Charge transfer with three strictly correlated electrons on 11 sites of a kagome lattice

A finite lattice model has three electrons, at most one per site. Along two unit vectors at 60°, the sites are A (5,0), B (3,1), C (4,1), D (5,1), E (3,2), F (0,3), G (1,3), H (2,3), J (3,3), K (4,3), L (1,4):

         A
      B C D
       E
  F G H J K
     L

The Coulomb pair energy 36/r is rounded to w = 36, 21, 18, 14, 12, 10, 10, 9, 8 at squared distances r² = 1, 3, 4, 7, 9, 12, 13, 16, 19. For 0 ≤ x ≤ 0.5 the mean occupations are ρ = A 0.1, B 0.2, C x, D x, E 0.2, F 0.1 + x, G 0.5 − x, H 0.5 − x, J 0.2, K 0.2, L 1 − x. A plan is a mixture of configurations (lists of occupied sites) with these means, and V(x) is the least mean repulsion of any plan.

The pair energies are
   B  C  D  E  F  G  H  J  K  L
A 21 36 36 18  8 10 12 14 14  9
B    36 18 36 14 18 21 18 14 14
C       36 36 10 14 18 21 18 12
D          21  8 10 14 18 21 10
E             14 21 36 36 21 18
F                36 18 12  9 21
G                   36 18 12 36
H                      36 18 36
J                         36 21
K                            14

Lower bounds. For a potential u on the sites, let c be the least of repulsion minus summed u over the 165 configurations. Averaging over a plan gives V(x) ≥ c + Σ u_i ρ_i(x), a line of slope u_C + u_D + u_F − u_G − u_H − u_L. Each u below is optimal at the stated x, and a configuration that attains c is in brackets.
1. At x = 0, u = (0, 14, 9, 3, 24, 18, 40, 46, 24, 11, 42) has c = 57 − 88 = −31 (AHL) and Σuρ = 101.4 − 98x, so V ≥ 70.4 − 98x.
2. At x = 0.5, u = (11, 4, 20, 15, 11, 0, 7, 8, 6, 0, 6) has c = 45 − 28 = 17 (AEL) and Σuρ = 18.8 + 14x, so V ≥ 35.8 + 14x.
3. Lines 1 and 2 cross at x ≈ 0.31, where u = (0, 9, 10, 4, 20, 8, 26, 31, 19, 8, 28) has c = 45 − 48 = −3 (AEL) and Σuρ = 68.5 − 63x, so V ≥ 65.5 − 63x.
4. Lines 1 and 3 cross at x = 0.14, where u = (0, 14, 9, 3, 21, 15, 36, 40, 22, 9, 36) has c = 57 − 76 = −19 (AHL) and Σuρ = 88.7 − 85x, so V ≥ 69.7 − 85x.
5. Lines 2 and 3 cross at x ≈ 0.39, where u = (0, 9, 9, 4, 16, 5, 13, 13, 11, 4, 11) has c = 45 − 27 = 18 (AEL) and Σuρ = 32.5 − 19x, so V ≥ 50.5 − 19x.
6. Lines 1 and 4 cross at x ≈ 0.05, where u = (0, 14, 9, 3, 22, 14, 36, 40, 22, 9, 36) has c = 57 − 76 = −19 (AHL) and Σuρ = 88.8 − 86x, so V ≥ 69.8 − 86x.
7. Lines 3 and 4 cross at x ≈ 0.19, where u = (0, 11, 9, 3, 21, 10, 31, 35, 20, 9, 31) has c = 42 − 51 = −9 (AGJ) and Σuρ = 77.2 − 75x, so V ≥ 68.2 − 75x.
8. Lines 3 and 5 cross at x ≈ 0.34, where u = (0, 9, 10, 4, 20, 8, 17, 22, 19, 8, 19) has c = 45 − 39 = 6 (AEL) and Σuρ = 50.5 − 36x, so V ≥ 56.5 − 36x.
9. Lines 2 and 5 cross at x ≈ 0.45, where u = (0, 8, 9, 4, 15, 4, 11, 12, 10, 4, 10) has c = 45 − 25 = 20 (AEL) and Σuρ = 29.3 − 16x, so V ≥ 49.3 − 16x.
10. Lines 3 and 7 cross at x ≈ 0.23, where u = (0, 10, 10, 4, 20, 10, 29, 33, 20, 9, 30) has c = 42 − 49 = −7 (AGJ) and Σuρ = 73.8 − 68x, so V ≥ 66.8 − 68x.
11. Lines 5 and 8 cross at x ≈ 0.35, where u = (0, 10, 10, 4, 17, 5, 14, 15, 12, 4, 12) has c = 45 − 29 = 16 (AEL) and Σuρ = 35.6 − 22x, so V ≥ 51.6 − 22x.
12. Lines 3 and 10 cross at x = 0.26, where u = (0, 9, 10, 4, 20, 8, 27, 31, 18, 8, 28) has c = 45 − 48 = −3 (AEL) and Σuρ = 68.8 − 64x, so V ≥ 65.8 − 64x.

Upper bounds. At both ends, and wherever the highest line changes, a plan attains it:
x = 0: 0.2 BHL + 0.2 EGL + 0.2 GJL + 0.1 AHL + 0.1 FHL + 0.1 GKL + 0.1 HKL costs 0.2·71 + 0.2·75 + 0.2·75 + 0.1·57 + 0.1·75 + 0.1·62 + 0.1·68 = 70.4.
Lines 1 and 6, x = 0.6/12 = 0.05: 0.2 BHL + 0.2 GJL + 0.15 EFL + 0.15 GKL + 0.1 AHL + 0.05 CHL + 0.05 DHL + 0.05 EGL + 0.05 GHK costs 0.2·71 + 0.2·75 + 0.15·53 + 0.15·62 + 0.1·57 + 0.05·66 + 0.05·60 + 0.05·75 + 0.05·66 = 65.5.
Lines 6 and 4, x = 0.1: 0.2 EFL + 0.2 GKL + 0.1 AHL + 0.1 BHL + 0.1 BJL + 0.1 CHL + 0.1 DGH + 0.1 GJL costs 0.2·53 + 0.2·62 + 0.1·57 + 0.1·71 + 0.1·53 + 0.1·66 + 0.1·60 + 0.1·75 = 61.2.
Lines 4 and 7, x = 1.5/10 = 0.15: 0.2 BJL + 0.2 EFL + 0.15 GKL + 0.1 AHL + 0.1 CHL + 0.1 DGH + 0.05 CGL + 0.05 DGL + 0.05 FHK costs 0.2·53 + 0.2·53 + 0.15·62 + 0.1·57 + 0.1·66 + 0.1·60 + 0.05·62 + 0.05·56 + 0.05·45 = 56.95.
Lines 7 and 10, x = 1.4/7 = 0.2: 0.2 CHL + 0.2 DGL + 0.2 EFL + 0.1 AGJ + 0.1 BJL + 0.1 BKL + 0.1 FHK costs 0.2·66 + 0.2·56 + 0.2·53 + 0.1·42 + 0.1·53 + 0.1·42 + 0.1·45 = 53.2.
Lines 10 and 12, x = 1/4 = 0.25: 0.2 BKL + 0.2 EFL + 0.15 CHL + 0.1 AGJ + 0.1 CFL + 0.1 DGJ + 0.05 DFH + 0.05 DGL + 0.05 DHL costs 0.2·42 + 0.2·53 + 0.15·66 + 0.1·42 + 0.1·43 + 0.1·46 + 0.05·40 + 0.05·56 + 0.05·60 = 49.8.
Lines 12 and 3, x = 0.3: 0.2 BKL + 0.2 CFL + 0.2 DGJ + 0.1 AEL + 0.1 CHL + 0.1 DFH + 0.1 EFL costs 0.2·42 + 0.2·43 + 0.2·46 + 0.1·45 + 0.1·66 + 0.1·40 + 0.1·53 = 46.6.
Lines 3 and 8, x = 9/27 = 1/3: 7/30 CFL + 0.2 BKL + 1/6 DGJ + 0.1 AEL + 0.1 DFH + 1/15 CFH + 1/15 DEL + 1/30 CJL + 1/30 EFL costs (7/30)·43 + 0.2·42 + (1/6)·46 + 0.1·45 + 0.1·40 + (1/15)·46 + (1/15)·49 + (1/30)·54 + (1/30)·53 = 44.5.
Lines 8 and 11, x = 4.9/14 = 0.35: 0.25 CFL + 0.2 BKL + 0.15 DGJ + 0.1 AEL + 0.1 DEL + 0.1 DFH + 0.05 CFH + 0.05 CFJ costs 0.25·43 + 0.2·42 + 0.15·46 + 0.1·45 + 0.1·49 + 0.1·40 + 0.05·46 + 0.05·43 = 43.9.
Lines 11 and 5, x = 1.1/3 = 11/30: 7/30 CFL + 1/6 BKL + 2/15 DFH + 0.1 AEL + 0.1 CFJ + 0.1 DEL + 0.1 DGJ + 1/30 BDL + 1/30 CGK costs (7/30)·43 + (1/6)·42 + (2/15)·40 + 0.1·45 + 0.1·43 + 0.1·49 + 0.1·46 + (1/30)·42 + (1/30)·44 = 653/15.
Lines 5 and 9, x = 1.2/3 = 0.4: 0.2 CFL + 0.2 DEL + 0.1 AFJ + 0.1 BDL + 0.1 BKL + 0.1 CFJ + 0.1 CGK + 0.1 DFH costs 0.2·43 + 0.2·49 + 0.1·34 + 0.1·42 + 0.1·42 + 0.1·43 + 0.1·44 + 0.1·40 = 42.9.
Lines 9 and 2, x = 13.5/30 = 0.45: 0.2 BDL + 0.2 DEL + 0.15 CFK + 0.15 CFL + 0.1 AFJ + 0.1 CFJ + 0.05 CGK + 0.05 DFH costs 0.2·42 + 0.2·49 + 0.15·37 + 0.15·43 + 0.1·34 + 0.1·43 + 0.05·44 + 0.05·40 = 42.1.
x = 0.5: 0.2 BDL + 0.2 CFK + 0.1 AFJ + 0.1 CDL + 0.1 CFJ + 0.1 CFL + 0.1 DEF + 0.1 DEL costs 0.2·42 + 0.2·37 + 0.1·34 + 0.1·58 + 0.1·43 + 0.1·43 + 0.1·43 + 0.1·49 = 42.8.
Mixing neighbouring plans attains it in between, so V is exact throughout. Its greatest sag below its end-to-end chord is 7.5, and relative to that the largest gap was 79% with 2 lines, 26% with 3 or 4, 5.5% with 5 or 6, 2.7% with 7, 2.3% with 8 or 9, 0.55% with 10 and 0.53% with 11.

At a kink two potentials are optimal, so their difference stops a combination of counts n from fluctuating:
x | slope | in every optimal plan
0.05 | −98 → −86 | 3n(HL) + 2n(FG) + n(EJK) = 6, and also n(FGHL) = 2
0.1 | −86 → −85 | n(F) − n(E) = 0
0.15 | −85 → −75 | 5n(FGHL) + 3n(B) + 2n(J) = 10, and also n(BFGHL) = 2
0.2 | −75 → −68 | n(CD) − n(BEL) − 2n(GH) = −2, and also n(BEGH) = 1
0.25 | −68 → −64 | 2n(ACDE) + n(BK) = 2
0.3 | −64 → −63 | n(J) − n(G) = 0
1/3 | −63 → −36 | n(GHL) = 1
0.35 | −36 → −22 | 8n(B) + 7n(ACD) + 4n(EFG) + 3n(K) = 11, and also n(HJL) = 1
11/30 | −22 → −19 | n(ADFK) − n(H) = 1
0.4 | −19 → −16 | n(ACDK) − n(G) = 1
0.45 | −16 → 14 | n(ACD) = 1
For any bias b between −16 and 14, V(x) − bx is least at x = 0.45.